Classical spins with pseudo-dipolar and single-ion terms on the bcc lattice, with J₁, P₁, J₃ and A

The infinite bcc lattice consists of the integer points (x, y, z) with all three coordinates even or all odd, with metric R² = x² + y² + z². Each site has a classical unit vector S in three dimensions, and each pair of class 1 has the energy J₁ S·S′ + P₁(n·S)(n·S′) and each pair of class 3 has the energy J₃ S·S′. For the separation (x, y, z) from S to S′, n is the shortest integer vector along it. Each site adds A S_z².

class | R² | example | pairs per site
1 | 3 | (0,0,0) to (1,1,1) | 4
3 | 8 | (0,0,0) to (2,2,0) | 6

Bound the ground-state energy per site, E₀, for (J₁, P₁, J₃, A) = (−6, 3, −1, −1), (−3, −2, 1, 3), (−2, 2, −1, −3) and (6, 3, 2, 3).

Lower bounds given as decimals are rounded down. Gaps come from the printed bounds.

The Luttinger–Tisza method relaxes |S| = 1 on every site to ⟨|S|²⟩ = 1 on average. The energy is then a quadratic form in Fourier modes, so E₀ ≥ min λ(k), where λ is the lowest eigenvalue of Λ = ½ Σ M e^(ik·r), summed over the separations r, with M the matrix of a bond S·MS′ (and twice the single-ion matrix at r = 0). Here k·r = ux + vy + wz. The nonzero upper entries are
Λ(x,x) = Λ(y,y) = 4J₁ cos u cos v cos w + 4P₁ cos u cos v cos w + 2J₃(cos 2u cos 2v + cos 2u cos 2w + cos 2v cos 2w)
Λ(x,y) = −4P₁ sin u sin v cos w
Λ(x,z) = −4P₁ sin u cos v sin w
Λ(y,z) = −4P₁ cos u sin v sin w
Λ(z,z) = 4J₁ cos u cos v cos w + 4P₁ cos u cos v cos w + 2J₃(cos 2u cos 2v + cos 2u cos 2w + cos 2v cos 2w) + A

Symmetric points of the zone, with some exact eigenvalues, are:
k₁ = (0°, 0°, 0°): 4J₁ + 4P₁ + 6J₃ (×2), 4J₁ + 4P₁ + 6J₃ + A
k₂ = (180°, 0°, 0°): 6J₃ − 4J₁ − 4P₁ (×2), 6J₃ + A − 4J₁ − 4P₁
k₃ = (90°, 90°, 0°): −4P₁ − 2J₃, A − 2J₃, 4P₁ − 2J₃
k₄ = (90°, 0°, 90°): −2J₃, and two more
k₅ = (90°, 90°, 90°): 6J₃ (×2), 6J₃ + A

For (−6, 3, −1, −1), the largest singular value of M is 6 in class 1 and 1 in class 3, and the single-ion term is at least −1, so term by term E₀ ≥ −4·6 − 6·1 − 1 = −31.
In floating point, λ = −19, 5, −10, −10.5104, −7 at the symmetric points. The least found is −19, at k₁. A grid of N steps along each reciprocal period misses at most B(2π/N)²/8, where B sums bounds on Λ's second derivatives in those phases. With B = 78, the grids N = 8, 64, 8192 (refined only where needed, in interval arithmetic) each have the least λ = −19, and so prove E₀ ≥ −25.1, −19.094, −19.0001, in 0.1 s.
Parallel spins along (0,0,1) have energies per site, coupling by coupling, of (−24, 12, −6, −1) and E = −19. So −19.0001 ≤ E₀ ≤ −19. Relative to the size of the upper bound, the gaps were 63% (terms) and 0.00053% (Luttinger–Tisza, all from the grid and rounding).

For (−3, −2, 1, 3), the largest singular value of M is 9 in class 1 and 1 in class 3, and the single-ion term is at least 0, so term by term E₀ ≥ −4·9 − 6·1 = −42.
Here λ = −14, 26, −10, −8.6394, 6 at the symmetric points. The least found is −29/2, at k = (30°, 30°, 0°). With B = 78, the grids N = 8, 64, 8192 have the least λ = −14.4142, −14.4984, −29/2, and so prove E₀ ≥ −20.5, −14.593, −14.5001, in 0.8 s. The eigenvector there is linearly polarized.
Parallel spins along (−1,0,0) have energies (−12, −8, 6, 0) and E = −14. So −14.5001 ≤ E₀ ≤ −14. The gaps were 200% (terms) and 3.6% (Luttinger–Tisza).

For (−2, 2, −1, −3), the largest singular value of M is 4 in class 1 and 1 in class 3, and the single-ion term is at least −3, so term by term E₀ ≥ −4·4 − 6·1 − 3 = −25.
Here λ = −9, −9, −6, −7.6394, −9 at the symmetric points. The least found is −9.8678, at k = (71.7°, 71.7°, 80.5°). With B = 48, the grids N = 8, 64, 8192 have the least λ = −9.6004, −9.8643, −9.8678, and so prove E₀ ≥ −13.4, −9.923, −9.8679, in 0.9 s. The eigenvector there is linearly polarized.
Parallel spins along (0,0,−1) have energies (−8, 8, −6, −3) and E = −9. So −9.8679 ≤ E₀ ≤ −9. The gaps were 178% (terms) and 9.6% (Luttinger–Tisza).

For (6, 3, 2, 3), the largest singular value of M is 15 in class 1 and 2 in class 3, and the single-ion term is at least 0, so term by term E₀ ≥ −4·15 − 6·2 = −72.
Here λ = 48, −24, −16, −14.5934, 12 at the symmetric points. The least found is −25, at k = (150°, 30°, 0°). With B = 138, the grids N = 8, 64, 8192 have the least λ = −24.8284, −24.9967, −25.0000, and so prove E₀ ≥ −35.5, −25.17, −25.0001, in 0.7 s. The eigenvector there is linearly polarized.
Collinear spins with periods (2,0,0), (0,2,0), (0,0,2), pointing along [−1,0,0] at (0,0,0); [1,0,0] at (1,1,1), have energies (−24, −12, 12, 0) and E = −24. So −25.0001 ≤ E₀ ≤ −24. The gaps were 200% (terms) and 4.2% (Luttinger–Tisza).